Energy bounds for the spin-½ Ising–XX chain with bonds from the substitution A → AB, B → AAAA

An infinite chain has spins Sₙ of length ½ (ħ = 1). A bond of type A adds 0.5 SᶻₙSᶻₙ₊₁ to H, and one of type B adds SˣₙSˣₙ₊₁ + SʸₙSʸₙ₊₁. The letters are those of the infinite word that A → AB, B → AAAA generates. Bound the ground-state energy per site, e.

Bounds are rounded outwards (lower ones down, upper ones up). Gaps come from the printed bounds.

The word begins ABAAAAABABABABABAAAAABAA. The letter counts transform by [[1, 4], [1, 0]], with leading eigenvalue (1 + √17)/2, so A and B have frequencies (7 − √17)/4 and (−3 + √17)/4. Counting longer words in the substituted ones gives theirs likewise. Share each term equally among the windows of three spins that hold it. H is the sum of the windows' operators, so e is at least the mean of their lowest levels.

bonds | frequency | operator | lowest level
AA | (5 − √17)/2 | 0.25 Sᶻ₁Sᶻ₂ + 0.25 Sᶻ₂Sᶻ₃ | −0.125
AB | (−3 + √17)/4 | 0.25 Sᶻ₁Sᶻ₂ + 0.5 (Sˣ₂Sˣ₃ + Sʸ₂Sʸ₃) | −√17/16 ≈ −0.2577
BA | (−3 + √17)/4 | 0.5 (Sˣ₁Sˣ₂ + Sʸ₁Sʸ₂) + 0.25 Sᶻ₂Sᶻ₃ | −√17/16 ≈ −0.2577

So e ≥ −0.1996.

On four spins equal shares give −0.1978. Shares may depend on the word, if they still add up along the chain. These optimized and rounded ones do better:

bonds | frequency | operator | lowest level
AAA | (15 − 3√17)/8 | 0.5 Sᶻ₂Sᶻ₃ | −0.125
AAB | (5 − √17)/8 | 0.5 Sᶻ₂Sᶻ₃ + 0.5 (Sˣ₃Sˣ₄ + Sʸ₃Sʸ₄) | −√5/8 ≈ −0.2795
ABA | (−3 + √17)/4 | 0 | 0
BAA | (5 − √17)/8 | 0.5 (Sˣ₁Sˣ₂ + Sʸ₁Sʸ₂) + 0.5 Sᶻ₂Sᶻ₃ | −√5/8 ≈ −0.2795
BAB | (−11 + 3√17)/8 | 0.5 (Sˣ₁Sˣ₂ + Sʸ₁Sʸ₂) + 0.5 Sᶻ₂Sᶻ₃ + 0.5 (Sˣ₃Sˣ₄ + Sʸ₃Sʸ₄) | −√17/8 ≈ −0.5154

So e ≥ −0.1906.

On five spins equal shares give −0.1945. These optimized and rounded ones do better:

bonds | frequency | operator | lowest level
AAAA | (5 − √17)/4 | 0.3 Sᶻ₂Sᶻ₃ + 0.2 Sᶻ₃Sᶻ₄ | −0.125
AAAB | (5 − √17)/8 | 0.2 Sᶻ₂Sᶻ₃ + 0.2 Sᶻ₃Sᶻ₄ + 0.2 (Sˣ₄Sˣ₅ + Sʸ₄Sʸ₅) | −(1 + √5)/20 ≈ −0.1618
AABA | (5 − √17)/8 | 0.1 Sᶻ₁Sᶻ₂ + 0.2 Sᶻ₂Sᶻ₃ + 0.3 (Sˣ₃Sˣ₄ + Sʸ₃Sʸ₄) + 0.1 Sᶻ₄Sᶻ₅ | −(1 + 3√5)/40 ≈ −0.1927
ABAA | (5 − √17)/8 | 0.1 Sᶻ₁Sᶻ₂ + 0.3 (Sˣ₂Sˣ₃ + Sʸ₂Sʸ₃) + 0.2 Sᶻ₃Sᶻ₄ + 0.1 Sᶻ₄Sᶻ₅ | −(1 + 3√5)/40 ≈ −0.1927
ABAB | (−11 + 3√17)/8 | 0.1 Sᶻ₁Sᶻ₂ + 0.4 (Sˣ₂Sˣ₃ + Sʸ₂Sʸ₃) + 0.2 Sᶻ₃Sᶻ₄ + 0.1 (Sˣ₄Sˣ₅ + Sʸ₄Sʸ₅) | −0.2568
BAAA | (5 − √17)/8 | 0.2 (Sˣ₁Sˣ₂ + Sʸ₁Sʸ₂) + 0.2 Sᶻ₂Sᶻ₃ + 0.1 Sᶻ₃Sᶻ₄ | −(1 + 2√5)/40 ≈ −0.1368
BABA | (−11 + 3√17)/8 | 0.1 (Sˣ₁Sˣ₂ + Sʸ₁Sʸ₂) + 0.1 Sᶻ₂Sᶻ₃ + 0.4 (Sˣ₃Sˣ₄ + Sʸ₃Sʸ₄) + 0.1 Sᶻ₄Sᶻ₅ | −0.2529

So e ≥ −0.1897.

From above, cut the chain into blocks in symmetrized ground states, so that cut bonds average to zero. For example, open blocks have ground energies −0.125 for A, −0.500 for B, −0.375 for AAA, −0.640 for AAB, −0.559 for ABA and −1.008 for BAB. Optimized cuts give e ≤ −0.167 for blocks of up to 2 spins, −0.1820 for 4, −0.1839 for 6, −0.1844 for 8, −0.1856 for 10, −0.1861 for 12 and −0.1862 for 14. With up to six, the main blocks are BAAAA (33% of the spins), AAAAB (33%) and BABAB (26%). After 7 substitutions A and B become blocks of 622 and 984 spins that tile the chain with the frequencies of A and B. On them, matrix-product states of bond dimension 16 have energies of at most −118.369 and −180.361, so the mean energy over the mean length gives e ≤ −0.18762.

In the optimized lower bounds below, each window may pass to the next any operator on their common spins, which can beat the shares printed above. A gap is the distance to −0.18762, as a fraction of |e| ≈ 0.18762.

spins | words | equal shares | gap | optimized | gap | time
3 | 3 | −0.1996 | 6.4% | −0.1996 | 6.4% | 0.07 s
4 | 5 | −0.1978 | 5.4% | −0.1906 | 1.6% | 0.2 s
5 | 7 | −0.1945 | 3.7% | −0.1895 | 1.0% | 0.4 s
6 | 10 | −0.1935 | 3.1% | −0.18858 | 0.51% | 1 s

Hence −0.18858 ≤ e ≤ −0.18762. The lower bound comes from the optimized windows of six spins in this table, by a separate certificate that is not printed.